The vorticity at which a superconducting ring nucleates in a uniform field

The linearized Ginzburg–Landau operator H = (−i∇ − A)² acts on the continuum ring 2/3 < r < 1, with ψ = 0 at r = 2/3 and ∂ψ/∂r = 0 at r = 1. The field is B = 8, in the hole too, so A_φ = 4r. Which angular factor e^(imφ) has the lowest level E, and what is E?

Bounds are rounded outwards (lower ones down, upper ones up). Gaps come from the printed numbers.

The enclosed flux is Φ = 4r² quanta, and sector m has the potential (m − Φ)²/r². Since 16/9 ≤ Φ ≤ 4, any m < 1 or m > 4 has a higher potential everywhere than the nearer of those two, and can't be lowest. Put r = 2/3 + (1/3)x and call the radial function f(x). For f > 0 obeying the boundary conditions, a sector's lowest level lies within the range of Hf/f (Barta). When its numerator and denominator are expanded in x^j(1 − x)^(n − j), with n the larger degree, Hf/f is a weighted mean of the ratios of their coefficients. Numerical solutions suggest separating the sectors at 19.6.

m = 3: Hf = [−(324 + 324x + 81x²)f″ − (162 + 81x)f′ + (121 − 352x + 168x² + 128x³ + 16x⁴)f]/(36 + 36x + 9x²), with f′(1) = 0.
  f = x(52 − 13x − 11x² − 3x³ + 5x⁴ − x⁵), f′ = 52 − 26x − 33x² − 12x³ + 25x⁴ − 6x⁵,
  Hf/f = (36100 + 22729x + 1208x² − 14861x³ − 452x⁴ − 1085x⁵ + 632x⁶ + 424x⁷ − 48x⁸ − 16x⁹)/(1872 + 1404x − 396x² − 621x³ − 27x⁴ + 117x⁵ + 9x⁶ − 9x⁷).
The ratios are 36100/1872 ≈ 19.28, 347629/18252 ≈ 19.05, 1482640/78228 ≈ 18.95, 3662407/193167 ≈ 18.96, 5757174/302427 ≈ 19.04, 5955650/310959 ≈ 19.15, 4042056/209799 ≈ 19.27, 1729755/89523 ≈ 19.32, 422118/21924 ≈ 19.25, 44631/2349 ≈ 19.00, all below 19.6.

m = 1: Hf = [−(324 + 324x + 81x²)f″ − (162 + 81x)f′ + (49 + 224x + 312x² + 128x³ + 16x⁴)f]/(36 + 36x + 9x²).
  f = x(20 − 5x − 6x² + 2x³), f′ = 20 − 10x − 18x² + 8x³,
  Hf/f = (15884 + 12659x + 128x² − 2838x³ − 1744x⁴ − 224x⁵ + 160x⁶ + 32x⁷)/(720 + 540x − 216x² − 189x³ + 18x⁴ + 18x⁵).
The ratios are 15884/720 ≈ 22.06, 123847/5580 ≈ 22.19, 409646/18144 ≈ 22.58, 743627/32031 ≈ 23.22, 797304/33102 ≈ 24.09, 502245/19998 ≈ 25.11, 170910/6534 ≈ 26.16, 24057/891 ≈ 27.00, all above 19.6.

m = 2: Hf = [−(324 + 324x + 81x²)f″ − (162 + 81x)f′ + (4 − 64x + 240x² + 128x³ + 16x⁴)f]/(36 + 36x + 9x²).
  f = x(20 − 5x − 6x² + 2x³), f′ = 20 − 10x − 18x² + 8x³,
  Hf/f = (14984 + 7124x + 398x² − 840x³ − 1888x⁴ − 368x⁵ + 160x⁶ + 32x⁷)/(720 + 540x − 216x² − 189x³ + 18x⁴ + 18x⁵).
The ratios are 14984/720 ≈ 20.81, 112012/5580 ≈ 20.07, 357806/18144 ≈ 19.72, 632450/32031 ≈ 19.74, 665652/33102 ≈ 20.11, 414432/19998 ≈ 20.72, 140022/6534 ≈ 21.43, 19602/891 ≈ 22.00, all above 19.6.

m = 4: Hf = [−(324 + 324x + 81x²)f″ − (162 + 81x)f′ + (400 − 640x + 96x² + 128x³ + 16x⁴)f]/(36 + 36x + 9x²).
  f = x(52 − 13x − 4x² − 13x³ + 10x⁴ − 2x⁵), f′ = 52 − 26x − 12x² − 52x³ + 50x⁴ − 12x⁵,
  Hf/f = (37000 + 25996x + 8796x² − 33844x³ + 12238x⁴ − 3336x⁵ + 512x⁶ + 880x⁷ − 96x⁸ − 32x⁹)/(1872 + 1404x − 144x² − 729x³ − 144x⁴ + 171x⁵ + 18x⁶ − 18x⁷).
The ratios are 37000/1872 ≈ 19.76, 358996/18252 ≈ 19.67, 1548764/78480 ≈ 19.73, 3863616/194823 ≈ 19.83, 6111666/306954 ≈ 19.91, 6339774/317628 ≈ 19.96, 4304304/215514 ≈ 19.97, 1841724/92367 ≈ 19.94, 450522/22680 ≈ 19.86, 48114/2430 ≈ 19.80, all above 19.6.

So the ground state has m = 3. Polynomials fitted to flatten Hf/f about the numerical energies, checked exactly, for it and for m = 4, which lies about 0.728 higher:
degree | E ≥ | E ≤ | m = 4 level ≥ | ≤ | E's gap/splitting | seconds
3 | 15.5 | 24.2 | 18.3 | 24.7 | 12 | 0.008
4 | 18.0 | 21.2 | 17.8 | 23.9 | 4.4 | 0.01
6 | 19.140 | 19.172 | 19.854 | 19.915 | 0.044 | 0.02
8 | 19.15521 | 19.15622 | 19.8816 | 19.8852 | 0.0014 | 0.03
11 | 19.1557042 | 19.1557073 | 19.883362 | 19.883374 | 4.3e-6 | 0.04

The candidate sectors' lowest levels are about 25.153 (m = 1), 20.907 (m = 2), 19.1557 (m = 3) and 19.8834 (m = 4).

The lowest sector as B is scaled:
factor | m | lower | upper
0.3 | 1 | 18.8207 | 18.8208
0.55 | 2 | 18.9556 | 18.9557
0.85 | 3 | 19.1109 | 19.1110
1 | 3 | 19.1557 | 19.1558
1.1 | 4 | 19.4458 | 19.4459